Hydrogen in a spherical cavity with a harmonic potential and a Robin wall: Temple and Lehmann bounds

In atomic units, H = −½∇² − 1/r + 0.00125r² acts in the 3D continuum region r < 10, with ∂ψ/∂r = −0.25ψ at r = 10. Enclose E, the lowest level with ℓ = 1. Levels are counted within that sector.

Bounds, including intermediate ones, are rounded outwards (lower ones down, upper ones up). Gaps and percentages come from the printed numbers.

If E < ρ ≤ E₂, the second level, then (H − E)(H − ρ) ≥ 0. That gives Temple's E ≥ ⟨H⟩ − variance/(ρ − ⟨H⟩) whenever ⟨H⟩ < ρ. A polynomial with one node whose local energy Hψ/ψ is proved to exceed 0.043 shows that E₂ does too. Rounding down, take ρ = 0.04.

Put r = 10x and write the radial function as r f(x). On 0 < x < 1,
  Hf = [−x f″ − 4f′ − (20 − 25x³)f]/(200x).
The measure is x⁴ dx, and f needs f′(1) = −(7/2)f(1). The first three basis functions are
  f₁ = 9 − 7x,  Hf₁ = −(19/25)/x + 7/10 + (9/8)x² − (7/8)x³
  f₂ = 11x − 9x²,  Hf₂ = −(11/50)/x − 13/20 + (9/10)x + (11/8)x³ − (9/8)x⁴
  f₃ = 13x² − 11x³,  Hf₃ = −13/20 − (31/100)x + (11/10)x² + (13/8)x⁴ − (11/8)x⁵
i, j | ⟨fᵢ, fⱼ⟩ | ⟨fᵢ, Hfⱼ⟩ | ⟨Hfᵢ, Hfⱼ⟩
1, 1 | 11/5 | −11197/252000 | 4871/330000
1, 2 | 101/56 | −629/72000 | 33169/2640000
2, 2 | 43/28 | 3533/198000 | 131857/10920000
1, 3 | 383/252 | 17/1680 | ≈0.0117650286
2, 3 | 479/360 | 299/9240 | 4096289/327600000
3, 3 | 53/45 | 163547/3603600 | 35201/2520000

Alone, f₁ has ⟨H⟩ = −11197/554400 ≈ −0.0202 and variance 0.006301. Subtracting 0.006301/0.0602 ≈ 0.1047 gives E ≥ −0.125.
The 2×2 secular equation ε² − 0.0201451ε − 0.00691438 ≈ 0 has roots −0.073688 and 0.093834 (rounded up), so E ≤ −0.073688. Lehmann's vector, which maximizes the Temple bound, is near
  f = 3f₁ − 2f₂ = 27 − 43x + 18x²,
  Hf = −(46/25)/x + 17/5 − (9/5)x + (27/8)x² − (43/8)x³ + (9/4)x⁴,
with ⟨H⟩ ≈ −0.0520 and variance 0.004358. Subtracting 0.004358/0.092 ≈ 0.0474 gives E ≥ −0.0994.
The 3×3 secular equation ε³ − 0.265467ε² − 0.0175394ε + 0.00142735 ≈ 0 has roots −0.092270, 0.050320 and 0.30742 (rounded up), so E ≤ −0.092270. Lehmann's vector is near
  f = 4f₁ − 4f₂ + f₃ = 36 − 72x + 49x² − 11x³,
  Hf = −(54/25)/x + 19/4 − (391/100)x + (28/5)x² − 9x³ + (49/8)x⁴ − (11/8)x⁵,
with ⟨H⟩ ≈ −0.05862 and variance 0.0040122. Subtracting 0.0040122/0.09862 ≈ 0.0407 gives E ≥ −0.0994.

More polynomials close the gap, which is given relative to Δ = E₂ − E ≈ 0.140:
functions | Ritz upper | Temple with Ritz's vector | Lehmann lower | gap/Δ | seconds
1 | −0.02 | −0.13 | −0.13 | 0.79 | 0.001
2 | −0.073 | −0.124 | −0.100 | 0.19 | 0.002
3 | −0.0922 | −0.1125 | −0.0992 | 0.050 | 0.004
4 | −0.0961 | −0.0995 | −0.0987 | 0.019 | 0.004
6 | −0.096459 | −0.096475 | −0.096473 | 1.0e-4 | 0.007
8 | −0.096459879 | −0.096459922 | −0.096459911 | 2.3e-7 | 0.01
11 | −0.0964598798878 | −0.0964598798894 | −0.0964598798889 | 7.9e-12 | 0.02

At ρ = 0.04, raising the lower bound from −0.0992 to −0.0964598798889 closes 39% of the 3-function gap.

Local-energy bounds on the lowest level at four values of ℓ:
ℓ | lower | upper
0 | −0.49630 | −0.49629
1 | −0.09646 | −0.09645
2 | 0.01544 | 0.01545
3 | 0.09424 | 0.09425
So E lies above the lowest level of ℓ = 0, and below every level of ℓ = 2 and 3.